Cluster expansion of a lattice gas on the centred rectangular lattice: how to share the energy among clusters

The infinite centred rectangular lattice consists of the integer points (x, y) with x + y even, with metric R² = x² + 2y². Each site has an occupation n = 0 or 1, and H = Σ V nᵢnⱼ + Σ W nᵢnⱼnₖ + Σ Y nᵢnⱼnₖnₗ − Σ μ nᵢ, counting each pair once, with couplings labelled by symmetry class. W₁ acts on every image of the triangle (0,0), (2,0), (1,1) (2 per site). W₂ acts on every image of the triangle (0,0), (1,1), (0,2) (2 per site). W₃ acts on every image of the straight row (0,0), (1,1), (2,2) (2 per site). Y acts on every image of the rhombus (1,−1), (0,0), (2,0), (1,1) (1 per site).

class | R² | example | pairs per site
1 | 3 | (0,0) to (1,1) | 2
2 | 4 | (0,0) to (2,0) | 1
3 | 8 | (0,0) to (0,2) | 1

Bound the ground-state energy per site, E₀, for (V₁, V₂, V₃, W₁, W₂, W₃, Y, μ) = (3, 3, −1, −1, 1, 1, 1, 10), (3, 1, 1, 1, 1, −1, 1, 15) and (4, 3, 1, 1, 1, −1, 1, 17).

With spatial averages θ = ⟨n⟩, P = ⟨nᵢnⱼ⟩, T = ⟨nᵢnⱼnₖ⟩ and U = ⟨nᵢnⱼnₖnₗ⟩, the energy per site is E = 2V₁P₁ + V₂P₂ + V₃P₃ + 2W₁T₁ + 2W₂T₂ + 2W₃T₃ + YU − μθ. If a cluster's energy ε averages to E over its symmetry images, then E₀ ≥ min ε. Equal shares divide each coefficient by the number of such terms in the cluster. Optimized shares, from a linear program, move weight between terms that are congruent under the lattice's symmetries. Consistent marginals also allow differences of congruent products that are not in H, which average to zero too. Every bound is checked exactly on all states. The clusters need not be nested, and a site's letter also stands for its value.

sites | cluster | terms in θ, P₁, P₂, P₃, T₁, T₂, T₃, U | states up to symmetry
7 | a (0,0), b (2,0), c (−1,1), d (1,1), e (3,1), f (0,2), g (2,2) | 7, 8, 4, 2, 6, 4, 2, 2 | 48
9 | a (1,−1), b (0,0), c (2,0), d (−1,1), e (1,1), f (3,1), g (0,2), k (2,2), l (1,3) | 9, 12, 4, 4, 8, 8, 6, 4 | 168
12 | a (0,−2), b (2,−2), c (−1,−1), d (1,−1), e (3,−1), f (0,0), g (2,0), k (−1,1), l (1,1), m (3,1), o (0,2), p (2,2) | 12, 16, 7, 7, 12, 12, 8, 5 | 1104

For (3, 3, −1, −1, 1, 1, 1, 10), take particles only where x ≡ 0 mod 2 (2-site cell). Its moments (θ, P₁, P₂, P₃, T₁, T₂, T₃, U) are (1/2, 0, 1/2, 1/2, 0, 0, 0, 0), so E₀ ≤ −4. The table gives a lowest state of each cluster under equal shares, and its lower bounds. Gaps, in brackets, are relative to the ordering energy (a uniformly random configuration’s energy minus this one’s), −43/16 + 4 = 21/16. Consistent marginals gain nothing over optimized shares on these clusters.

sites | lowest state | equal | optimized
7 | 1100011 | −73/14 (93%) | −4
9 | 101100011 | −173/36 (61%) | −4
12 | 110011000111 | −391/84 (50%) | −4

So E₀ = −4. On 7 sites equal shares pick 1100011, which, averaged over the cluster's symmetries, gives ⟨d⟩ = 0 but ⟨a⟩ = 1, although these are congruent.

For (3, 1, 1, 1, 1, −1, 1, 15), take vacancies only at (0,0), with periods (2,2), (2,−2) (4-site cell). Its moments are (3/4, 1/2, 1/2, 1/2, 1/4, 1/4, 1/2, 0), so E₀ ≤ −29/4. Gaps, in brackets, are relative to the ordering energy, −83/16 + 29/4 = 33/16. Consistent marginals gain nothing over optimized shares on these clusters.

sites | lowest state | equal | optimized
7 | 0111110 | −317/42 (14%) | −29/4
9 | 101101101 | −26/3 (69%) | −29/4
12 | 111010010111 | −111/14 (33%) | −29/4

So E₀ = −29/4. On 7 sites equal shares pick 0111110, which gives ⟨cd⟩ = 1 but ⟨ab⟩ = 0.

For (4, 3, 1, 1, 1, −1, 1, 17), take particles only where x − y ≡ 0 mod 4 (2-site cell). Its moments are (1/2, 1/4, 0, 0, 0, 0, 1/4, 0), so E₀ ≤ −7. Gaps, in brackets, are relative to the ordering energy, −83/16 + 7 = 29/16. Consistent marginals gain nothing over optimized shares on these clusters.

sites | lowest state | equal | optimized
7 | 0110110 | −54/7 (39%) | −7
9 | 101101101 | −28/3 (129%) | −7
12 | 111010010111 | −172/21 (66%) | −7

So E₀ = −7. On 7 sites equal shares pick 0110110, which gives ⟨ad⟩ = 0 but ⟨ac⟩ = 1/2.

The linear programs for the two largest clusters took 0.08 s on 9 sites and 0.6 s on 12 sites.